The third heavy-hole miniband of a Ge/SiGe superlattice with five layers in 13.2 nm

At zero in-plane momentum, a heavy hole's envelope u(z) has H = −(d/dz) p (d/dz) + V, with p = (38.1/m) meV nm² for a relative mass m. These model layers repeat without end:

layer | material | d (nm) | V (meV) | m
1 | Si0.3Ge0.7 | 1 | 210 | 0.22
2 | Ge | 4 | 0 | 0.2
3 | Si0.15Ge0.85 | 2 | 100 | 0.21
4 | Si0.3Ge0.7 | 1.2 | 210 | 0.22
5 | Ge | 5 | 0 | 0.2

Enclose miniband 3 for all Bloch vectors, in meV.

All bounds are rounded outwards (lower ones down, upper ones up). Widths, gaps and percentages come from the printed bounds.

A free (Neumann) cut lets u jump, so it can only lower the levels. A hard (Dirichlet) one forces u = 0, and can only raise them. Neither leaves any dependence on the Bloch vector. Cutting all five interfaces leaves boxes with levels V + p(jπ/d)², from j = 0 if free and j = 1 if hard. Here p ≈ 173.18, 190.50, 181.43, 173.18, 190.50 and pπ²/d² ≈ 1709.2, 117.51, 447.66, 1187.0, 75.206. Rounded outwards, the free levels start 0, 0, 75, 100 and the hard ones 76, 118, 301, 471.

Cutting through the middles of layers 1 and 4 leaves two wells.

between layers | lowest free levels ≥ | lowest hard levels ≤
1 and 4 | 34.6, 128.4 | 53.5, 192.6, 370.1
4 and 1 | 25.6, 111.1, 271.9 | 50.9, 203.8

Sorted, these put miniband 3 in [111.1, 192.6] and miniband 4 above 128.4, which doesn't separate them.

Each level is certified by a count. A layer's solution with end values u and w gives ⟨H − E⟩ = a(u² + w²) − 2buw, where q = √(|E − V|/p), a = pq cot qd and b = pq/sin qd (hyperbolic if E < V). Adding these forms gives an exact Schur complement, a cyclic matrix in which neighbouring interfaces couple by −b (the last by +b if u is antiperiodic). So the levels below E number Σ ⌊qd/π⌋, over layers with E > V, plus that matrix's negative pivots (Wittrick–Williams).

By Floquet theory the bottom of miniband 3 is the third periodic level. At E = 120.1, with p and q unrounded in the later columns:

layer | E − V | q | qd | a | b
1 | −89.9 | 0.7205 | 0.720 | 202.16 | 159.06
2 | 120.1 | 0.7940 | 3.176 | 4391.09 | −4393.69
3 | 20.1 | 0.3328 | 0.666 | 76.90 | 97.78
4 | −89.9 | 0.7205 | 0.865 | 178.60 | 127.79
5 | 120.1 | 0.7940 | 3.970 | 138.77 | −205.27

From the interface before layer 1, the diagonal is 340.93, 4593.25, 4467.99, 255.50, 317.37 and the corner entry 205.27. These rounded entries have pivots 341, 4519, 196, 207, 0.79, of the same signs as the exact ones, so the count is 2 + 0 = 2 and the bottom is above 120.1.

The top of miniband 3 is the third antiperiodic level. At E = 141.6:

layer | E − V | q | qd | a | b
1 | −68.4 | 0.6285 | 0.628 | 195.403 | 162.286
2 | 141.6 | 0.8622 | 3.449 | 518.038 | −543.451
3 | 41.6 | 0.4788 | 0.958 | 61.122 | 106.223
4 | −68.4 | 0.6285 | 0.754 | 170.694 | 131.494
5 | 141.6 | 0.8622 | 4.311 | 69.755 | −178.439

From the interface before layer 1, the diagonal is 265.158, 713.441, 579.160, 231.816, 240.449 and the corner entry −178.439. These rounded entries have pivots 265, 614, 98.2, 117, −0.36, of the same signs as the exact ones, so the count is 2 + 1 = 3 and the top is below 141.6.

Bisecting on the same count gives the levels for each choice of cut:

cut at | bottom ≥ | top ≤ | excess over the last row's width | time
every interface | 75 | 301 | 958% | –
every barrier | 111.1 | 192.6 | 281% | 0.1 s
middle of layer 1 only | 118.8 | 155.2 | 70% | 33 ms on average
middle of layer 2 only | 56.4 | 145.1 | 315% | –
middle of layer 3 only | 120.11 | 142.20 | 3.4% | –
middle of layer 4 only | 118.9 | 145.7 | 25% | –
middle of layer 5 only | 52.8 | 143.0 | 322% | –
no cut | 120.19 | 141.56 | – | 35 ms

The free cut in layer 1 loses about 1.4 at the bottom. Adding γu² just after it and subtracting γu² just before it changes nothing in the uncut crystal, but makes the bound 119.84 at γ = −12, 120.19 at γ = −24 and 118.58 at γ = −48 meV nm. These γ are chosen from the uncut crystal's edge state, as about half, once and twice its p(du/dz)/u ≈ −23.8 there.

With no cut, the bottom is also at most 120.20 and the top at least 141.55, so the width lies in [21.35, 21.37]. Miniband 2 ends in [51.28, 51.29], so the gap below lies in [68.90, 68.92]. Miniband 4 starts in [157.93, 157.94], so the gap above lies in [16.37, 16.39].